Free energy of the spin-½ transverse-field Ising model on the maple-leaf lattice with two types of bond at T = 2

The infinite maple-leaf lattice has sites A to F in each cell (x,y). With a bare letter meaning cell 0, the bonds of type 1 are the translates of A–B, A–C, A–D, A–E(0,−1), B–C, B–D(−1,0), B–F(0,−1), C–E(−1,0), C–F, D–E, D–F and E–F; those of type 2 are the translates of A–F(0,−1), B–E(−1,0) and C–D. Each site has Pauli matrices X, Y, Z, and H is the sum of XᵢXⱼ over bonds of type 1, −(1/2) XᵢXⱼ over bonds of type 2 and −2 Zᵢ over sites. Bound f = −T ln tr e^(−H/T) per site.

Bounds are rounded outwards (lower ones down, upper ones up). Gaps and their scale Δ come from the printed numbers, and Δ is rounded up.

Cover the lattice with copies of a tile of N sites. The product of their Gibbs states gives Nf ≤ −T ln tr e^(−H_tile/T) + ⟨cut bonds⟩ (Gibbs–Bogoliubov). For a lower bound, put bonds related by H's symmetries in one class, and divide each coupling in the tile by the share of its class that the tiles keep. H is then the mean of that tiling's symmetric images, and as f is concave in H, Nf is at least the scaled tile's free energy.

The tile 1 = A, 2 = B, 3 = C, 4 = D, 5 = E, 6 = F has the trace e^(6.48) + e^(5.48) + e^(4.92) + e^(4.66) + e^(4.03) + … ≈ 1501.5, and the cut bonds average zero, so f ≤ −2.4380. Scaling 1–4, 3–4, 3–6 by 3 makes the trace e^(7.84) + e^(7.51) + e^(6.04) + e^(5.84) + e^(5.52) + … ≈ 6265, so f ≥ −2.9143.

Now order the sites by y, then x, then letter. Give each a shield, a few earlier sites, and let h be its bonds to earlier sites plus its field. By strong subadditivity, f is at least the mean over sites of ⟨h⟩ − T[S(site and shield) − S(shield)]. Each term alone is at least −T ln λmax(R), where R is e^(−h/T) traced over the site.
A has the earlier neighbours F(0,−1), E(0,−1), and R has eigenvalues 3.160 (×2), 3.777 (×2). Its shield then grows by E(−1,0), D(−1,0).
B has the earlier neighbours A, E(−1,0), D(−1,0), F(0,−1), and R has eigenvalues 3.160 (×6), 3.777 (×6), 5.159 (×2), 7.638 (×2).
C has the earlier neighbours B, A, E(−1,0), and R has eigenvalues 3.386 (×6), 6.231 (×2). Its shield then grows by F(1,−1).
D has the earlier neighbours C, A, and R has eigenvalues 3.160 (×2), 3.777 (×2). Its shield then grows by F(1,−1), E(1,−1).
E has the earlier neighbour D, and R = 3.386. Its shield then grows by C, F(1,−1), E(1,−1).
F has the earlier neighbours E, D, C, and R has eigenvalues 3.386 (×6), 6.231 (×2). Its shield then grows by E(−1,0).
So −(1/3) ln(3.777 × 7.638 × 6.231 × 3.777 × 3.386 × 6.231) gives f ≥ −3.19. The Markov entropy decomposition instead minimizes that mean over density matrices that agree wherever their images under H's symmetries overlap, with shields grown to k sites. Its gap to the best tiling's f ≤ −2.4380 is given relative to Δ = 1.21, the most that the best lower bound lets f lie below −T ln 2.
k | unknown averages | f ≥ | gap/Δ | time
1 | 282 | −2.6405 | 17% | 1 s
2 | 282 | −2.6215 | 15% | 0.9 s
3 | 396 | −2.6040 | 14% | 1 s
4 | 1164 | −2.5931 | 13% | 6 s

These are some uncertified averages in the density matrices that attain those bounds.
average | k = 1 | k = 2 | k = 4
⟨XX⟩ on A, B | −0.249 | −0.243 | −0.236
⟨XX⟩ on A, D | −0.444 | −0.412 | −0.382
⟨XX⟩ on A, F(0,−1) | 0.261 | 0.278 | 0.272
⟨Z⟩ on A | 0.618 | 0.626 | 0.633
⟨XX⟩ on A, E(−1,0) | 0.249 | 0.101 | 0.053
⟨XX⟩ on A, D(−1,0) | 0.350 | 0.445 | 0.165
⟨XX⟩ on E(−1,0), F(0,−1) | −0.335 | −0.419 | −0.117
⟨XX⟩ on D(−1,0), F(0,−1) | 0.625 | 0.567 | 0.293

With translations as the only lattice symmetry, k = 1 gives −2.6609. For comparison, the high-temperature series −T ln 2 − (49/16)T⁻¹ − (1/6)T⁻² + (555/128)T⁻³ is no bound. It is set beside the bounds on f here.
T | k = 1 ≥ | tiles ≤ | series
8 | −5.952 | −5.872 | −5.922
4 | −3.534 | −3.390 | −3.481
2 | −2.641 | −2.438 | −2.417
1 | −2.413 | −2.194 | 0.414
1/2 | −2.380 | −2.162 | 27.549